Sum-rule bounds on the Van Vleck susceptibility of HSCl

HSCl lies in the yz plane, with z pointing from S to Cl and H on the +y side. It has S–H = 1.36 Å, S–Cl = 2.09 Å and ∠HSCl = 95°. Ĥ is the Coulomb Hamiltonian of 8 electrons (26 more are frozen) in 8 orbitals: 12a′² 3a″² 13a′² 4a″² of Hartree–Fock (RHF) in aug-cc-pVDZ, and the 4 virtual combinations spanning their coupled response to a magnetic field along x. Its rounded integrals define a finite-basis problem, not the continuum one. Energies are in Eh, with totals counted from E(RHF) = −857.605 Eh. The Fock levels are 12a′ −0.531 (55% on Cl), 3a″ −0.515 (74% on Cl), 13a′ −0.460 (77% on Cl), 4a″ −0.386 (73% on S), v₁ 0.179, v₂ 0.346, v₃ 0.366 and v₄ 0.555. Percentages are uncertified weights of orbitals on atoms and, below, of vectors in excitations i → a of the RHF determinant (only the largest are listed).

ψ is the lowest of 900 ¹A′ states (in Cs). An excited state n, at ω above it, has strength s = |⟨n|L_x|ψ⟩|², with the electrons' angular momentum taken about the centre of nuclear charge. Bound ξ_xx = ½Σs/ω in atomic units, from the sums m_k = Σsωᵏ, which are expectation values in ψ, and a sharp floor under ω. Bounds are rounded outwards. Widths are taken from the printed bounds; other table entries, intermediate steps and diagnostics use unrounded values.

L_x takes ψ into 899 excited ¹A′ states, as 22% 13a′ → v₃, 22% 13a′ → v₁ and 21% 4a″ → v₂. The lowest (88% 13a′ → v₁) has ω ≥ Δ = 0.400. Both ψ and Δ come from an untimed diagonalization, and are then verified. The sums are m₀ = 12.5542, m₁ = 7.25059, m₂ = 4.45085 and m₃ = 2.90937. Putting every ω at Δ gives Unsöld's ξ_xx ≤ ½m₀/Δ = 6.2771/0.400 ≈ 15.7. The mean is a₁ = m₁/m₀ = 0.57754, so by convexity ξ_xx ≥ 6.2771/0.57754 ≈ 10.86. With the variance b₁² = m₂/m₀ − a₁² ≈ 0.02097, the worst case is a 2×2 matrix with elements a₁, b₁ and a* that has one level at Δ. That needs a* = 0.400 + 0.02097/(0.57754 − 0.400) ≈ 0.5181, so ξ_xx ≤ 6.2771/(0.57754 − 0.02097/0.5181) ≈ 11.69. From m₃ the true element is a₂ ≈ 0.7091, and 6.2771/(0.57754 − 0.02097/0.7091) ≈ 11.455 is a lower bound again. In general the sums through m_2k fix k Lanczos steps, and ξ_xx = ½m₀/(a₁ − b₁²/(a₂ − b₂²/…)). As the derivatives of 1/ω alternate in sign, this is too low when cut off after a_k (Gauss), and too high when closed by the a* that puts a pole at Δ (Radau):
k | a_k | b_k | a* | ξ_xx ≥ | ≤ | width/middle
1 | 0.5775 | 0.1448 | 0.5181 | 10.86 | 11.69 | 7.4%
2 | 0.7091 | 0.2127 | 0.6368 | 11.455 | 11.525 | 0.61%
3 | 1.414 | 0.6186 | 0.8924 | 11.484 | 11.499 | 0.13%
4 | 1.244 | 0.5222 | 1.176 | 11.4932 | 11.4961 | 0.025%

The 4 steps take 5 ms. At k = 2, Gauss puts the rounded strengths 8.87 at 0.484 and 3.68 at 0.802, and Radau 3.38 at 0.400, 7.91 at 0.598 and 1.27 at 0.926. The uncertified spectrum's main lines are 1.73 at 0.400 (88% 13a′ → v₁), 4.31 at 0.497 (65% 4a″ → v₂) and 2.28 at 0.544 (72% 13a′ → v₃). Radau's pole at Δ gives 37% of its bound, and the real level 19% of ξ_xx. The upper side has 42% of the unrounded slack.

For comparison, coupled Hartree–Fock with all electrons and all of aug-cc-pVDZ gives ξ_xx = 17.1 (uncertified).

Changing S–Cl from 2.09 Å, with new orbitals:
S–Cl | Δ | m₀ | a₁ | b₁ | ξ_xx at k = 1 | at k = 4
1.80 Å | 0.363 | 10.94 | 0.5169 | 0.177 | [10.5, 11.9] | [11.5720, 11.5774]
2.80 Å | 0.242 | 15.39 | 0.5850 | 0.187 | [13.1, 16.0] | [15.564, 15.581]

So ξ_xx is lower at 2.09 Å than at any other value shown.